Casimir inequalities for a spin-(½, 2, ½, ½) Heisenberg strip with four sites, two triangles and one pendant spin per cell

Each cell n ∈ ℤ has spins aₙ, bₙ, cₙ and dₙ of lengths ½, 2, ½ and ½ (ħ = 1), and

H = Σₙ [2 aₙ·bₙ + aₙ·cₙ + aₙ·dₙ + cₙ·aₙ₊₁ + dₙ·aₙ₊₁ + cₙ·dₙ].

Bound the ground-state energy per cell, e, in exact rationals by adding angular momenta.

Averaged over n, let x = ⟨aₙ·bₙ⟩, y = ⟨aₙ·cₙ + aₙ·dₙ + cₙ·aₙ₊₁ + dₙ·aₙ₊₁⟩/4 and z = ⟨cₙ·dₙ⟩, so that e = 2x + 4y + z. A block here is two groups of spins, with one coupling inside each and one between them. The pairs in a group of total length A add up to [A(A + 1) − Σs(s + 1)]/2, and groups of lengths A ≥ B have a scalar product in [−B(A + 1), AB]. A block's lowest level, averaged over its images under the lattice's symmetries, is a linear inequality on the means, and a linear program combines these.

Single bonds give x ≥ −3/2, y ≥ −3/4 and z ≥ −3/4, so e ≥ −3 − 3 − 3/4 = −27/4 = −6.75.

Blocks of three spins:
- a₁·(b₁ + c₁) ≥ −½×(5/2 + 1), so x + y ≥ −7/4 (the last optimum had −9/4).
- (c₁ + d₁ + a₂)² ≥ 3/4 (spin ½ or more) puts its three pairs' sum at or above (3/4 − 3×3/4)/2, so 2y + z ≥ −3/4 (was −9/4).
Then e = 2(x + y) + (2y + z) ≥ −7/2 − 3/4 = −17/4 = −4.25. An optimal point is x = −3/2, y = −1/4, z = −1/4. Such blocks of four, five or six gain nothing in x, y and z alone.

Bring in the uncoupled p = ⟨bₙ·cₙ + bₙ·dₙ + cₙ·bₙ₊₁ + dₙ·bₙ₊₁⟩/4, which must cancel in the end:
- With b₁ + c₁ + d₁ of length 1, 2 or 3, 6 a₁·(b₁ + c₁ + d₁) + b₁·c₁ + b₁·d₁ + c₁·d₁ is at least −6 − 11/4 = −35/4, −9 − 3/4 = −39/4 or −12 + 9/4 = −39/4, so 6x + 12y + z + 2p ≥ −39/4.
- With c₁ + d₁ of length 0 or 1, −b₁·(c₁ + d₁) + 2 c₁·d₁ is at least 0 − 3/2 = −3/2 or −2 + 1/2 = −3/2, so z − p ≥ −3/4.
Then e = (1/3)(6x + 12y + z + 2p) + (2/3)(z − p) ≥ −13/4 − 1/2 = −15/4 = −3.75. An optimal point is x = −3/2, y = 0, z = −3/4, p = 0.

All two-group blocks of up to six among seven consecutive spins (ordered a₁, b₁, c₁, d₁, a₂, …), with 11 unknowns, stay at −15/4. The uncoupled p was picked with hindsight, by trying subsets of the means in this program's certificate.

From above, take products of blocks in which two groups at full length are coupled to their least total spin. The projection theorem gives the moments, and a bond between blocks has their product. Periods of 1 and 2 cells were searched.
- Single spins, repeated every cell: point a₁ up and b₁, c₁, d₁ down. Then x = −1, y = −1/4 and z = 1/4, so e ≤ −11/4 = −2.75.
- Pairs, repeated every cell: couple b₁ with a₁ to total spin 3/2, pointing up, so that ⟨a₁·b₁⟩ = −3/2, ⟨bᶻ₁⟩ = 9/5 and ⟨aᶻ₁⟩ = −3/10; couple c₁ with d₁ to a singlet, so that ⟨c₁·d₁⟩ = −3/4. Then x = −3/2, y = 0 and z = −3/4, so e ≤ −15/4 = −3.75.

The bounds meet: e = −15/4 exactly, and the last trial state is a ground state. Every ground state has z − p = −3/4 and 6x + 12y + z + 2p = −39/4.

With coupling J on the y and z bonds, e = 2x + 4Jy + Jz. Keep to coupled pairs. Other blocks then matter too:
- a₂·(c₁ + d₁ + b₂ + c₂) ≥ −½×(7/2 + 1), so x + 3y ≥ −9/4.
- a₂·(c₁ + d₁ + b₂ + c₂ + d₂) ≥ −½×(4 + 1), so x + 4y ≥ −5/2.
- a₂·(c₁ + d₁ + c₂ + d₂) ≥ −½×(2 + 1), so y ≥ −3/8.

J | optimal x, y, z | e ≥
0 to 4 | −3/2, −1/4, −1/4 | −3 − (5/4)J
4 to 8 | −1, −3/8, 0 | −2 − (3/2)J